A donor with mass ratio 5 in a magnetic field of 1: a lower bound from the local energy, built term by term

An electron moves at distance r from a charge 1 fixed at the origin, and at distance ρ from the z axis. Its mass is 5 along z and 1 across, so throughout, the z terms of ∇² and of products of gradients are divided by 5. A magnetic field of strength 1 is parallel to z. In the symmetric gauge, and with spin left out, it adds 1²/8 times the squared distance from the axis. E is the lowest level with angular momentum 0 about the z axis. In the crystal's effective atomic units
  H = −∇²/2 + V, with V = ρ²/8 − 1/r.
A large variational calculation gives E ≈ −0.676430 (computed), and the continuum starts at 0.5. The task is to prove a lower bound without a basis set.

The configurations are 0 ≤ ρ ≤ r. The lowest state is unique and has no nodes, so it is a function of r and ρ. With Δ = ∇²,
  |∇r|² = 1/5 + 4ρ²/(5r²), |∇ρ|² = 1, ∇r·∇ρ = ρ/r, Δr = 2/r − 4ρ²/(5r³), Δρ = 1/ρ.

The local energy of φ = exp(−S) is
  W = Hφ/φ = V + ΔS/2 − |∇S|²/2.
For any state ψ of this form, integration by parts gives ⟨ψ|H − W|ψ⟩ = ∫|∇ψ − ψ∇φ/φ|²/2 ≥ 0, so E ≥ inf W (Barta's inequality). Here S must be finite inside the region. It may have cusps, but no kink across a surface, which would add a delta function to W. W is concave in the coefficients of S, so optimizing them is a convex problem with one constraint for each configuration, and only a few constraints are active. Adding a multiple of f to S changes W at the rate Δf/2 − ∇S·∇f. It can raise the best bound by at most its coefficient times the sum of these rates, weighted by the active constraints' Lagrange multipliers. Limits are for ε → 0⁺. Where W diverges, the constraint is that its leading coefficient is not negative, and the rates are those of that coefficient. The rates use the printed coefficients. Multipliers and optimized values are only computed. The multipliers add up to 1, apart from those where W diverges, and negligible ones are left out. “Proved” means that W ≥ the bound, with its denominators cleared, was verified rigorously for all configurations by Bernstein subdivision. Proved bounds are rounded down, and the gaps and their percentages come from the bounds and E as printed.

Start with S = αr, for which
  W = (α − 1)/r − 2αρ²/(5r³) − α²/10 − 2α²ρ²/(5r²) + ρ²/8.
With α = 1.7, E ≥ −1.38 is proved, which leaves a gap of 0.70 to the computed E.
At the optimum, the active constraint is:
  (1) r = 0.356, ρ = 0.356 (perpendicular to the axis): multiplier 1
Constraint (1) lies on r = ρ, where
  W = (3α − 5)/(5ρ) − α²/2 + ρ²/8.

Each new term comes from a scan of simple ones, with constants sized from the variational wave function. Every candidate in turn is added, with all the coefficients roughly optimized, and one is picked by how much of the gap it closes, with a penalty for a long Δf. The other candidates shown are sampled afterwards, favouring those that gain, but leaving out any that beat it or nearly tie. Pairs of the candidates shown are tried too, though some may be skipped. A pair is kept only if it looks clearly better than those tried that include the term picked and have no tiny coefficient. The search also tries dropping a term that it added earlier, or changing any constant in it. These tries are reported only when they are adopted.

Round 1. About 70 candidates are tried for a term βf, including these:
  f = ρ²/(0.3 + r)², Δf = 4/(0.3 + r)² − 12ρ²/(r(0.3 + r)³) + 8ρ⁴/(5r³(0.3 + r)³) + 24ρ⁴/(5r²(0.3 + r)⁴) + 6ρ²/(5(0.3 + r)⁴).
  f = ρ⁴/r³, Δf = 16ρ²/r³ − 138ρ⁴/(5r⁵) + 12ρ⁶/r⁷.
  f = ρ⁶/r⁵, Δf = 36ρ⁴/r⁵ − 64ρ⁶/r⁷ + 28ρ⁸/r⁹.
  f = ρ³/r², Δf = 9ρ/r² − 74ρ³/(5r⁴) + 32ρ⁵/(5r⁶).
  f = r/(0.3 + ρ²), Δf = 2/(r(0.3 + ρ²)) − 4ρ²/(5r³(0.3 + ρ²)) − 4r/(0.3 + ρ²)² − 4ρ²/(r(0.3 + ρ²)²) + 8rρ²/(0.3 + ρ²)³. It makes ε²W → −80000β²/14641 at r = 1/ε + 0.5, ρ = 0.5, so β = 0.
With all the coefficients optimized again:
  f | rate at (1) | best β | bound
  ρ²/(0.3 + r)² | −1.1 | −0.070 | −1.33
  ρ⁴/r³ | −1.1 | −0.51 | −0.97
  ρ⁶/r⁵ | −1.7 | −0.34 | −1.01
  ρ³/r² | −0.86 | −0.63 | −0.96
Keep ρ³/r², so that S = αr + βρ³/r².
With β = −0.6 and α = 2.12, E ≥ −0.97 is proved, which leaves a gap of 0.29.
At the optimum, the active constraints are:
  (1) r = 0.75, ρ = 0.75 (perpendicular to the axis): W = −α²/2 − αβ − β²/2 + 4α/5 + 2β/5 − 485/384, multiplier 1
  (2) r = 1.6ε, ρ = ε (at the origin, at 39° to the axis): εW → 135α/256 + 13425β/16384 − 5/8, multiplier 1.4

Round 2. About 60 candidates are tried for a term γf, including these:
  f = ρ²/(0.3 + r), Δf = 4/(0.3 + r) − 6ρ²/(r(0.3 + r)²) + 4ρ⁴/(5r³(0.3 + r)²) + 8ρ⁴/(5r²(0.3 + r)³) + 2ρ²/(5(0.3 + r)³).
  f = r², Δf = 22/5. It makes ε²W → −2γ²/5 at r = 1/ε, ρ = 0, so γ = 0.
  f = ρ³/(0.3 + r)², Δf = 9ρ/(0.3 + r)² − 16ρ³/(r(0.3 + r)³) + 8ρ⁵/(5r³(0.3 + r)³) + 24ρ⁵/(5r²(0.3 + r)⁴) + 6ρ³/(5(0.3 + r)⁴).
  f = rρ²/(0.3 + r²), Δf = 4r/(0.3 + r²) + 6ρ²/(r(0.3 + r²)) − 4ρ⁴/(5r³(0.3 + r²)) − 66rρ²/(5(0.3 + r²)²) − 16ρ⁴/(5r(0.3 + r²)²) + 8r³ρ²/(5(0.3 + r²)³) + 32rρ⁴/(5(0.3 + r²)³).
  f = ln(0.5 + r² − ρ²), Δf = 2/(5(0.5 + r² − ρ²)) − 4r²/(5(0.5 + r² − ρ²)²) + 4ρ²/(5(0.5 + r² − ρ²)²).
  f = ln(0.3 + r²), Δf = 22/(5(0.3 + r²)) − 4r²/(5(0.3 + r²)²) − 16ρ²/(5(0.3 + r²)²).
  f = ρ⁴/r², Δf = 16ρ²/r² − 94ρ⁴/(5r⁴) + 32ρ⁶/(5r⁶).
With all the coefficients optimized again:
  f | rates at (1), (2) | weighted sum | best γ | bound
  ρ²/(0.3 + r) | −0.77, 0 | −0.77 | −0.26 | −0.892
  ρ³/(0.3 + r)² | −0.61, 0 | −0.61 | −0.14 | −0.898
  rρ²/(0.3 + r²) | −0.85, 0 | −0.85 | −0.080 | −0.897
  ln(0.5 + r² − ρ²) | 0.4, 0 | 0.4 | 0.40 | −0.820
  ln(0.3 + r²) | −1.6, 0 | −1.6 | −0.094 | −0.890
  ρ⁴/r² | −0.48, 0 | −0.48 | −0.083 | −0.926
Keep ln(0.5 + r² − ρ²), so that S = αr + βρ³/r² + γ ln(0.5 + r² − ρ²).
With γ = 0.4, β = −0.5 and α = 1.97, E ≥ −0.826 is proved, which leaves a gap of 0.15.
At the optimum, the active constraints are:
  (1) r = 0.51, ρ = 0.51 (perpendicular to the axis): multiplier 0.6
  (2) r = 0.95, ρ = 0.69 (at 47° to the axis): multiplier 0.4
  (3) r = 1.5ε, ρ = ε (at the origin, at 42° to the axis): εW → 74α/135 + 2986β/3645 − 2/3, multiplier 0.44

Round 3. About 60 candidates are tried for a term δf, including these:
  f = ρ²/(3 + r), Δf = 4/(3 + r) − 6ρ²/(r(3 + r)²) + 4ρ⁴/(5r³(3 + r)²) + 8ρ⁴/(5r²(3 + r)³) + 2ρ²/(5(3 + r)³).
  f = r²ρ²/(3 + r²), Δf = 4r²/(3 + r²) + 62ρ²/(5(3 + r²)) − 14r²ρ²/(3 + r²)² − 32ρ⁴/(5(3 + r²)²) + 8r⁴ρ²/(5(3 + r²)³) + 32r²ρ⁴/(5(3 + r²)³).
  f = ρ⁴/(3 + r²), Δf = 16ρ²/(3 + r²) − 102ρ⁴/(5(3 + r²)²) + 8r²ρ⁴/(5(3 + r²)³) + 32ρ⁶/(5(3 + r²)³).
  f = ln(0.05 + r² − ρ²), Δf = 8(1 − 20r² + 20ρ²)/(1 + 20r² − 20ρ²)².
  f = ρ⁶/r⁵.
  f = ρ²/r, Δf = 4/r − 28ρ²/(5r³) + 12ρ⁴/(5r⁵).
  f = ρ²/(0.3 + r²), Δf = 4/(0.3 + r²) − 62ρ²/(5(0.3 + r²)²) + 8r²ρ²/(5(0.3 + r²)³) + 32ρ⁴/(5(0.3 + r²)³).
With all the coefficients optimized again:
  f | rates at (1), (2), (3) | weighted sum | best δ | bound
  ρ²/(3 + r) | 0.072, 0.13, 0 | 0.095 | 0.039 | −0.817
  r²ρ²/(3 + r²) | 0.36, 0.52, 0 | 0.42 | 0.059 | −0.799
  ρ⁴/(3 + r²) | 0.35, 0.55, 0 | 0.43 | 0.065 | −0.795
  ln(0.05 + r² − ρ²) | 4, −1.5, 0 | 1.8 | 0.0091 | −0.807
  ρ⁶/r⁵ | −1.5, 1.1, 0.86 | −0.082 | no gain (meaning under about 1% of what is left to gain)
  ρ²/r | −0.69, 0.079, 0.66 | −0.092 | −0.34 | −0.802
  ρ²/(0.3 + r²) | −1.5, −0.21, 0 | −0.98 | −0.059 | −0.788
Keep ρ²/(0.3 + r²), so that S = αr + βρ³/r² + γ ln(0.5 + r² − ρ²) + δρ²/(0.3 + r²).
With δ = −0.06, γ = 0.3, β = −0.55 and α = 2.07, E ≥ −0.793 is proved, which leaves a gap of 0.12.
At the optimum, the active constraints are:
  (1) r = 0.8, ρ = 0.52 (at 41° to the axis): multiplier 0.4
  (2) r = 0.86, ρ = 0.86 (perpendicular to the axis): multiplier 0.4
  (3) r = 0.24, ρ = 0.24 (perpendicular to the axis): multiplier 0.19
  (4) r = 0.23, ρ = 0.15 (at 41° to the axis): multiplier 0.01

Round 4. About 60 candidates are tried for a term ηf, including these:
  f = ρ²/(r(3 + r)), Δf = 4/(r(3 + r)) − 28ρ²/(5r³(3 + r)) + 12ρ⁴/(5r⁵(3 + r)) − 28ρ²/(5r²(3 + r)²) + 12ρ⁴/(5r⁴(3 + r)²) + 2ρ²/(5r(3 + r)³) + 8ρ⁴/(5r³(3 + r)³).
  f = ln(0.1 + r² − ρ²), Δf = 2/(5(0.1 + r² − ρ²)) − 4r²/(5(0.1 + r² − ρ²)²) + 4ρ²/(5(0.1 + r² − ρ²)²).
  f = ρ²/(1 + r²), Δf = 4/(1 + r²) − 62ρ²/(5(1 + r²)²) + 8r²ρ²/(5(1 + r²)³) + 32ρ⁴/(5(1 + r²)³).
  f = ρ⁴/r².
  f = ρ⁴/(3 + r²).
  f = ρ²/(3 + r²), Δf = 4/(3 + r²) − 62ρ²/(5(3 + r²)²) + 8r²ρ²/(5(3 + r²)³) + 32ρ⁴/(5(3 + r²)³).
With all the coefficients optimized again:
  f | rates at (1), (2), (3), (4) | weighted sum | best η | bound
  ρ²/(r(3 + r)) | 0.12, −0.27, −0.046, 1.1 | −0.058 | −0.20 | −0.778
  ln(0.1 + r² − ρ²) | −1.4, 2, 2, −0.25 | 0.62 | 0.014 | −0.783
  ρ²/(1 + r²) | 0.313, −0.798, 0.960, 1.56 | 0.004 | no gain
  ρ⁴/r² | 1.5, −0.77, 1.1, 1.8 | 0.52 | 0.015 | −0.781
  ρ⁴/(3 + r²) | 0.42, 0.30, 0.12, 0.055 | 0.31 | 0.056 | −0.772
  ρ²/(3 + r²) | 0.23, −0.30, 0.39, 0.56 | 0.052 | 0.059 | −0.786
Keep ρ⁴/(3 + r²), so that S = αr + βρ³/r² + γ ln(0.5 + r² − ρ²) + δρ²/(0.3 + r²) + ηρ⁴/(3 + r²).
With η = 0.06, δ = −0.035, γ = 0.3, β = −0.555 and α = 2.05, E ≥ −0.776 is proved, which leaves a gap of 0.10.
At the optimum, the active constraints are:
  (1) r = 1.328, ρ = 1.28 (at 75° to the axis): multiplier 0.4
  (2) r = 0.286, ρ = 0.286 (perpendicular to the axis): multiplier 0.24
  (3) r = 0.71, ρ = 0.46 (at 40° to the axis): multiplier 0.22
  (4) r = 0.8, ρ = 0.8 (perpendicular to the axis): multiplier 0.12
  (5) r = 0.11, ρ = 0.07 (at 40° to the axis): multiplier 0.02
  (6) r = 1.6ε, ρ = ε (at the origin, at 39° to the axis): εW → 135α/256 + 13425β/16384 − 5/8, multiplier 0.23

Round 5. About 60 candidates are tried for a term ζf, including these:
  f = ln(2 + ρ²), Δf = 8/(2 + ρ²)².
  f = ρ⁶/r⁵.
  f = ρ²/r.
  f = r²/(0.3 + r²), Δf = 12(33 + 70r² − 160ρ²)/(3 + 10r²)³.
With all the coefficients optimized again:
  f | rates at (1), (2), (3), (4), (5), (6) | weighted sum | best ζ | bound
  ln(2 + ρ²) | −0.73, 0.52, 0.48, −0.34, 0.94, 0 | −0.084 | no gain
  ρ⁶/r⁵ | −1.2, −1.5, 1.5, −1.5, 11, 0.73 | −0.30 | −0.034 | −0.768
  ρ²/r | −1.13, −0.0570, 0.780, −1.01, 8.97, 0.681 | −0.079 | −0.25 | −0.763
  r²/(0.3 + r²) | −0.348, 1.05, −0.167, −0.996, 5.98, 0 | 0.076 | no gain
Keep ρ²/r, so that S = αr + βρ³/r² + γ ln(0.5 + r² − ρ²) + δρ²/(0.3 + r²) + ηρ⁴/(3 + r²) + ζρ²/r.
With ζ = −0.3, η = 0.06, δ = −0.03, γ = 0.32, β = −0.36 and α = 2.145, E ≥ −0.765 is proved, which leaves a gap of 0.089.
At the optimum, the active constraints are:
  (1) r = 1.375, ρ = 1.33 (at 75° to the axis): multiplier 0.32
  (2) r = 0.3, ρ = 0.3 (perpendicular to the axis): multiplier 0.28
  (3) r = 0.68, ρ = 0.38 (at 34° to the axis): multiplier 0.25
  (4) r = 0.8, ρ = 0.8 (perpendicular to the axis): multiplier 0.15
  (5) r = 1.8ε, ρ = ε (at the origin, at 34° to the axis): the coefficient of 1/ε in W, multiplier 0.3

Round 6. About 60 candidates are tried for a term κf, including these:
  f = r/(0.3 + ρ²). It makes ε²W → −80000κ²/14641 at r = 1/ε + 0.5, ρ = 0.5, so κ = 0.
  f = r²ρ²/(3 + r²).
  f = ρ⁶/r⁵.
  f = ρ⁴/r².
  f = ln(0.05 + r² − ρ²).
  f = ρ²/(0.3 + r)².
  f = ρ⁴/(r³(3 + r)), Δf = 16ρ²/(r³(3 + r)) − 138ρ⁴/(5r⁵(3 + r)) + 12ρ⁶/(r⁷(3 + r)) − 44ρ⁴/(5r⁴(3 + r)²) + 28ρ⁶/(5r⁶(3 + r)²) + 2ρ⁴/(5r³(3 + r)³) + 8ρ⁶/(5r⁵(3 + r)³).
With all the coefficients optimized again:
  f | rates at (1), (2), (3), (4), (5) | weighted sum | best κ | bound
  r²ρ²/(3 + r²) | −0.597, 0.180, 0.382, 0.379, 0 | 0.012 | no gain
  ρ⁶/r⁵ | −1.2, −1.5, 1.3, −1.5, 0.50 | −0.55 | −0.12 | −0.707
  ρ⁴/r² | −1.9, 0.93, 1.5, −0.60, 0 | −0.063 | no gain
  ln(0.05 + r² − ρ²) | −1.4, 4, −1.9, 4, 0 | 0.80 | 0.0034 | −0.762
  ρ²/(0.3 + r)² | −0.37, −0.79, 0.73, −0.70, 0 | −0.26 | −0.031 | −0.759
  ρ⁴/(r³(3 + r)) | −0.25, −0.34, 0.45, −0.34, 0.25 | −0.039 | −0.16 | −0.760
Keep ρ⁶/r⁵, so that S = αr + βρ³/r² + γ ln(0.5 + r² − ρ²) + δρ²/(0.3 + r²) + ηρ⁴/(3 + r²) + ζρ²/r + κρ⁶/r⁵.
With κ = −0.12, ζ = −0.58, η = 0.076, δ = −0.024, γ = 0.26, β = −0.046 and α = 2.176, E ≥ −0.709 is proved, which leaves a gap of 0.033.

In all, S = 2.176r − 0.046ρ³/r² + 0.26 ln(0.5 + r² − ρ²) − 0.024ρ²/(0.3 + r²) + 0.076ρ⁴/(3 + r²) − 0.58ρ²/r − 0.12ρ⁶/r⁵
gives E ≥ −0.709. The gap is 4.6% of the first one, and 2.8% of the binding energy. Optimized, all the terms give −0.707, and leaving out one that was added earlier would give:
  without ρ³/r²: −0.715
  without ln(0.5 + r² − ρ²): −0.801
  without ρ²/(0.3 + r²): −0.726
  without ρ⁴/(3 + r²): −0.730
  without ρ²/r: −0.768